Two-electron density-matrix bounds for the phosphine radical cation (PH₃⁺) with P–H at 2.8 Å, (7e, 7o)

The model geometry is C3v, with these bond lengths in Å: each P–H 1.41. Angle: H1–P–H2 114°. From there P–H1, P–H2 and P–H3 are set to 2.8 Å, the pieces moving rigidly. H is the Coulomb Hamiltonian of 7 electrons in the 7 natural orbitals of a ²A′ CASSCF/cc-pVDZ solution, with 5 inner orbitals (4 a′, 1 a″) kept full. This finite model is defined by its integrals in double precision, and its lower bounds say nothing about the continuum.

Orbitals (Cs labels; main atomic weights):
1 (a′): P 3s
2 (a′): σ(P–H1); P 3p 44%, H1 1s 37%
3 (a″): σ(P–H2, P–H3); H2/H3 1s 56%, P 3p 44%
4 (a′): nonbonding; H 1s 76%, P 3p 23%
5 (a′): nonbonding; P 3p 76%, H 1s 23%
6 (a′): σ*(P–H1); P 3p 56%, H1 1s 29%
7 (a″): σ*(P–H2, P–H3); P 3p 56%, H2/H3 1s 43%

The determinant Φ with occupations |2221000⟩ and unpaired spins up lies at −341.5573 hartree. E is H's lowest doublet eigenvalue, in millihartree (mEh) from there, and −E will be called the correlation energy. How closely does each positivity condition bound E, and what does it forbid?

Energy bounds are rounded outwards (lower ones down, upper ones up). The gaps and percentages that follow come from the printed numbers, and are rounded down where marked ≥.

⟨H⟩ is linear in the one- and two-electron density matrices (the moments), so its minimum under conditions that every state obeys is a lower bound, here certified in interval arithmetic. The minimizing moments are called the optimum. With annihilators a, occupations n = a†a and their total N, ⟨B†B⟩ ≥ 0 for any linear combination B of monomials aa (D), a†a† (Q) or a†a (G). For aaa (T1) or a†aa (T2), the three-electron terms cancel in ⟨B†B + BB†⟩ ≥ 0. With S_z = S = 1/2, the sum rules are ⟨X(N↑ − 4)⟩ = ⟨X(N↓ − 3)⟩ = ⟨XS₊⟩ = 0 for X = 1 or a†a. They fix 6 ↑↑, 12 ↑↓ and 3 ↓↓ electron pairs, and 3, 12 and 6 hole pairs. The 923 distinct moments fill blocks of these sizes.
operators | A′ | A″
D, Q, ΔS_z = 0 | 29 | 20
D, Q, ΔS_z = ±1 | 11 | 10
G, ΔS_z = 0 | 58 | 40
G, ΔS_z = ±1 | 29 | 20
T1, ΔS_z = ±1/2 | 75 | 72
T1, ΔS_z = ±3/2 | 15 | 20
T2, ΔS_z = ±1/2 | 260 | 230
T2, ΔS_z = ±3/2 | 75 | 72

H couples Φ by V = 96 mEh to a function with occupations |2111011⟩ that lies Δ = 330 above it, so those two alone reach about Δ/2 − √(V² + Δ²/4) = −26. Full CI (404 ²A′ functions) gives a state Ψ with the leading weights |2221000⟩ 0.355, |2111011⟩ 0.044, |2220100⟩ 0.043, |2021020⟩ 0.040, |2201002⟩ 0.040, |2202100⟩ 0.037 and occupations 1.966, 1.398, 1.398, 0.982, 0.430, 0.413, 0.413. With such a weight, Φ may lie well above the Hartree–Fock determinant, which would make relative gaps look smaller. Another doublet lies only about 8.7 mEh higher, so an optimum may resemble a mixture of states more than Ψ. Ψ proves E ≤ −320.50 and is numerically exact, so a lower bound's gap to that is its own slack. Among cheaper upper bounds, CISD (89 functions) gives −251, CISDT (239 functions) gives −290 and CISDTQ (361 functions) gives −315.6, with excitations counted by orbital occupations.

In the ladder, Pauli caps each spin orbital at one electron. An eigenvalue is the least value of a condition's mean square over B with coefficients of norm 1, and the last column has those below −10⁻⁵ of the next two conditions, at each optimum.
conditions | E ≥ | gap | gap over −E | seconds | eigenvalues
D | −1961 | 1640.5 | 512% | 0.8 | Q −1.9, G −4.3
D+Pauli | −1682 | 1361.5 | 425% | 0.8 | Q −0.96, G −3.4
DQ | −846 | 525.5 | 164% | 0.8 | G −1.8, T1 −0.50
DG | −369.7 | 49.2 | 15% | 1.0 | Q −0.11, T1 −0.094
DQG | −342.1 | 21.6 | 6.7% | 1.2 | T1 −0.081, T2 −0.12
DQG+T1 | −331.76 | 11.26 | 3.5% | 2.1 | T2 −0.035
DQG+T2 | −324.26 | 3.76 | 1.2% | 10 | T1 −0.0091
DQG+T1+T2 | −322.88 | 2.38 | 0.74% | 11 | –

D alone lets orbital 1 [P 3s] hold 3.01 electrons, and Pauli closes 17% of the D gap.

The D+Pauli optimum violates Q, for example on orbital 1 [P 3s]. For B = a†₁↑a†₁↓, B†B = (1−n₁↑)(1−n₁↓) = 1 − n₁↑ − n₁↓ + n₁↑n₁↓ has the mean 0.014 in Ψ, but −0.869 in that optimum. In all, Q closes 61% of the D+Pauli gap. Imposing this inequality alone gives E ≥ −1585, or 12% of the gain from Q.

The DQ optimum violates G, for example on orbitals 3 [σ(P–H2, P–H3)] and 7 [σ*(P–H2, P–H3)]. For B = a†₃↑a₇↑, B†B = (1−n₃↑)n₇↑ = n₇↑ − n₃↑n₇↑ has the mean 0.135 in Ψ, but −0.309 in that optimum. In all, G closes 96% of the DQ gap. Imposing this inequality alone gains next to nothing. All of G on these 2 orbitals gains next to nothing.

The DG optimum violates Q, for example on orbitals 1 [P 3s], 2 [σ(P–H1)], 5 [nonbonding] and 6 [σ*(P–H1)]. Take B₁ = a†₅↑a†₅↓, B₂ = a†₂↑a†₆↓ and B₃ = a†₁↑a†₁↓.
rounded mean of | Ψ | DG
B₁†B₁ = (1−n₅↑)(1−n₅↓) = 1 − n₅↑ − n₅↓ + n₅↑n₅↓ | 0.614 | 0.589
B₂†B₂ = (1−n₂↑)(1−n₆↓) = 1 − n₂↑ − n₆↓ + n₂↑n₆↓ | 0.142 | 0.076
B₃†B₃ = (1−n₁↑)(1−n₁↓) = 1 − n₁↑ − n₁↓ + n₁↑n₁↓ | 0.014 | 0.049
B₁†B₂ = a₅↓a₅↑a†₂↑a†₆↓ = a†₂↑a†₆↓a₅↓a₅↑ | −0.015 | 0.001
B₁†B₃ = a₅↓a₅↑a†₁↑a†₁↓ = a†₁↑a†₁↓a₅↓a₅↑ | −0.050 | −0.149
B₂†B₃ = a₆↓a₂↑a†₁↑a†₁↓ = a†₁↑a†₁↓a₆↓a₂↑ | −0.010 | −0.046
For B = B₁ + 2B₂ + 3B₃, the last column gives ⟨B†B⟩ = 0.589 + 4×0.076 + 9×0.049 + 4×0.001 − 6×0.149 − 12×0.046 = −0.108, against 0.828 in Ψ. In all, Q closes 56% of the DG gap. Imposing this 3×3 block alone gains next to nothing. All of Q on these 4 orbitals gives E ≥ −365.9, or 14% of the gain from Q.

The DQG optimum violates T1, for example on orbitals 2 [σ(P–H1)], 4 [nonbonding] and 6 [σ*(P–H1)]. For B = a₆↑a₄↑a₂↑ (braces are anticommutators), {B†, B} = n₂↑n₄↑n₆↑ + (1−n₂↑)(1−n₄↑)(1−n₆↑) = 1 − n₂↑ − n₄↑ − n₆↑ + n₂↑n₄↑ + n₂↑n₆↑ + n₄↑n₆↑ has the mean 0.040 in Ψ, but −0.016 in that optimum. In all, T1 closes 48% of the DQG gap. Imposing this inequality alone gains next to nothing. All of T1 on these 3 orbitals gains next to nothing.

The DQG optimum violates T2, for example on orbitals 4 [nonbonding], 6 [σ*(P–H1)] and 7 [σ*(P–H2, P–H3)]. Take B₁ = a†₇↑a₇↓a₄↓ and B₂ = a†₆↑a₆↓a₄↓.
rounded mean of | Ψ | DQG
{B₁†, B₁} = n₄↓(1−n₇↑)n₇↓ + (1−n₄↓)n₇↑(1−n₇↓) = n₇↑ − n₄↓n₇↑ + n₄↓n₇↓ − n₇↑n₇↓ | 0.059 | 0.013
{B₂†, B₂} = n₄↓(1−n₆↑)n₆↓ + (1−n₄↓)n₆↑(1−n₆↓) | 0.059 | 0.013
{B₁†, B₂} = [n₄↓ + (1−n₄↓)]a†₆↑a†₇↓a₇↑a₆↓ = a†₆↑a†₇↓a₇↑a₆↓ | −0.019 | −0.026
In the last column the cross term's size exceeds the Cauchy–Schwarz limit √(0.013×0.013) = 0.013. For B = B₁ + B₂, ⟨B†B + BB†⟩ = 0.013 + 0.013 − 2×0.026 = −0.026, against 0.080 in Ψ. In all, T2 closes 83% of the DQG gap. Imposing this 2×2 block alone gains next to nothing. All of T2 on these 3 orbitals gains next to nothing.

The DQG+T1 optimum violates T2, for example on orbitals 1 [P 3s], 2 [σ(P–H1)] and 6 [σ*(P–H1)]. Take B₁ = a†₁↑a₂↑a₁↓ and B₂ = a†₁↑a₆↑a₁↓.
rounded mean of | Ψ | DQG+T1
{B₁†, B₁} = (1−n₁↑)n₁↓n₂↑ + n₁↑(1−n₁↓)(1−n₂↑) = n₁↑ − n₁↑n₁↓ − n₁↑n₂↑ + n₁↓n₂↑ | 0.003 | 0.005
{B₂†, B₂} = (1−n₁↑)n₁↓n₆↑ + n₁↑(1−n₁↓)(1−n₆↑) | 0.003 | −0.001
{B₁†, B₂} = [(1−n₁↑)n₁↓ − n₁↑(1−n₁↓)]a†₂↑a₆↑ = −(n₁↑ − n₁↓)a†₂↑a₆↑ | −0.001 | −0.006
The last column's −0.001 for B₂ is already impossible, and the cross term makes it worse. For B = B₁ + B₂, ⟨B†B + BB†⟩ = 0.005 − 0.001 − 2×0.006 = −0.008, against 0.004 in Ψ. In all, T2 closes 79% of the DQG+T1 gap. Imposing this 2×2 block alone gives E ≥ −331.69, or 0.8% of the gain from T2. All of T2 on these 3 orbitals gives E ≥ −330.89, or 9.8% of that gain.

The optima's moments, here and above, are uncertified. In this selection, n with no arrow counts both spins, and S is an orbital's spin.
rounded mean of | Ψ | DQG+T1+T2 | DQG+T1 | DQG | DQ
n₁ | 1.966 | 1.961 | 1.942 | 1.917 | 1.322
n₂, n₃ | 1.398 | 1.387 | 1.391 | 1.419 | 0.960
n₄ | 0.982 | 0.988 | 1.006 | 0.962 | 1.028
n₅ | 0.430 | 0.463 | 0.492 | 0.550 | 0.970
n₆, n₇ | 0.413 | 0.407 | 0.389 | 0.367 | 0.880
a†₆↑a†₆↓a₂↓a₂↑ | −0.193 | −0.196 | −0.206 | −0.244 | −0.375
a†₅↑a†₅↓a₂↓a₂↑ | −0.066 | −0.060 | −0.055 | −0.039 | −0.132
a†₅↑a†₅↓a₁↓a₁↑ | −0.050 | −0.048 | −0.062 | −0.069 | 0.026
S₂·S₃ | −0.056 | −0.049 | −0.049 | −0.037 | −0.178
S₅·S₆ | −0.031 | −0.030 | −0.036 | −0.026 | 0.039

So −322.88 ≤ E ≤ −320.50. CISD provably holds at least 251/342.1 ≥ 73.3% of the correlation energy by DQG, and 251/322.88 ≥ 77.7% by DQG+T1+T2.